Frustrating spins 1 on a 9-site fragment of the face-centred cubic lattice

All 9 sites have spin s = 1. H = Σ J Sᵢ·Sⱼ over 16 bonds:
J = 2 on 1–6, 2–5, 3–7, 4–5, 5–6, 5–7, 6–8, 6–9, 7–8, 7–9
J = −1 on 2–4
J = x on 1–3, 1–5, 3–5, 5–9, 6–7
As x rises from 0, bound the first point x* at which the ground state's total spin changes.

Bounds are rounded outwards (lower ones down, upper ones up), and the intercepts and slopes of the states' lines are rounded up. Percentages come from the printed bounds.

Write H = A + xB. For x ≤ 0, Lieb–Mattis applies to the sublattices {1,3,5,8,9} and {2,4,6,7}, of spins 5×1 = 5 and 4×1 = 4, so S = 1. Let E be the lowest energy with S = 1, and F that of the other 9 sectors. Certified diagonalization (0.4 s) gives, at x = 0:
S | multiplets | energy ≥ | slope ⟨B⟩ ≤
0 | 232 | −24.568 | 1.661
1 | 603 | −26.019 | 4.588
2 | 750 | −25.454 | 4.257
3 | 672 | −24.450 | 3.768
4 | 468 | −22.464 | 3.615
The 5 sectors left out have energy ≥ −18.603.

Split B into solvable pieces, with S(…) summing spins:
  0.5 S(1,3,5)² ≥ 0
  S₅·S₉ ≥ −1×(1 + 1) = −2
  S₆·S₇ ≥ −1×(1 + 1) = −2
Subtract the squares' s(s+1) terms, 1.5×2 = 3. So B ≥ −2 − 2 − 3 = −7. By Weyl, F ≥ −25.454 − 7x while E's state at x = 0 gives E ≤ −26.018 + 4.588x, so x* ≥ 0.564/11.588 ≥ 0.0486.

E and F are concave, so they lie above their chords and below their states' lines ⟨A⟩ + x⟨B⟩. The spin holds while one of E's lines is under F's chords, and has changed once one of F's lines is under E's chords. A coarse scan first finds the spin changed at x = 1, so start there.
x = 1: E ≥ −22.988 with line −23.731 + 0.744x, and F ≥ −23.1 (S = 0) with line −24.278 + 1.179x.
  −26.018 + 4.588x minus F's chord is −0.564 at 0 and 1.67 at 1, so x* ≥ 1×0.564/2.234 ≥ 0.25.
  −24.278 + 1.179x minus E's chord is 1.741 at 0 and −0.111 at 1, so x* ≤ 1×1.741/1.852 ≤ 0.95.
x = 0.5: E ≥ −23.794 with line −25.926 + 4.266x, and F ≥ −23.776 (S = 0) with line −24.52 + 1.491x.
  [0, 0.5] is safe: at worst, at 0.5, −23.793 < −23.776.
  −25.926 + 4.266x minus F's chord is −0.017 at 0.5 and 1.44 at 1, so x* ≥ 0.5 + 0.5×0.017/1.457 ≥ 0.50.
  −24.52 + 1.491x minus E's chord is 0.0195 at 0.5 and −0.041 at 1, so x* ≤ 0.5 + 0.5×0.0195/0.0605 ≤ 0.67.
x = 0.7: E ≥ −23.265 with line −24.023 + 1.085x, and F ≥ −23.487 (S = 0) with line −24.458 + 1.389x.
  −25.926 + 4.266x minus F's chord is −0.017 at 0.5 and 0.5472 at 0.7, so x* ≥ 0.5 + 0.2×0.017/0.5642 ≥ 0.506.
  −24.52 + 1.491x minus E's chord is 0.0195 at 0.5 and −0.2113 at 0.7, so x* ≤ 0.5 + 0.2×0.0195/0.2308 ≤ 0.517.
x = 0.51: E ≥ −23.7514 with line −25.9218 + 4.256x, and F ≥ −23.7605 (S = 0) with line −24.5182 + 1.486x.
  −25.9218 + 4.256x minus F's chord is −0.0178 at 0.5 and 0.00926 at 0.51, so x* ≥ 0.5 + 0.01×0.0178/0.02706 ≥ 0.5065.
  −24.5182 + 1.486x minus E's chord is 0.0188 at 0.5 and −0.00894 at 0.51, so x* ≤ 0.5 + 0.01×0.0188/0.02774 ≤ 0.5068.

So 0.5065 ≤ x* ≤ 0.5068. The width is 0.059% of the lower end, and Weyl's bound reached 9.6% of that end. To first order in x, S = 0 would cross at (−24.568 + 26.019)/(4.588 − 1.661) ≈ 0.496. Classical spins start to cant near 0.477. Further diagonalization finds a ground state with S = 0 at x = 0.508 and 1; S = 2 at x = 1.5 and 2; S = 3 at x = 3 and 5; S = 2 at x = 10.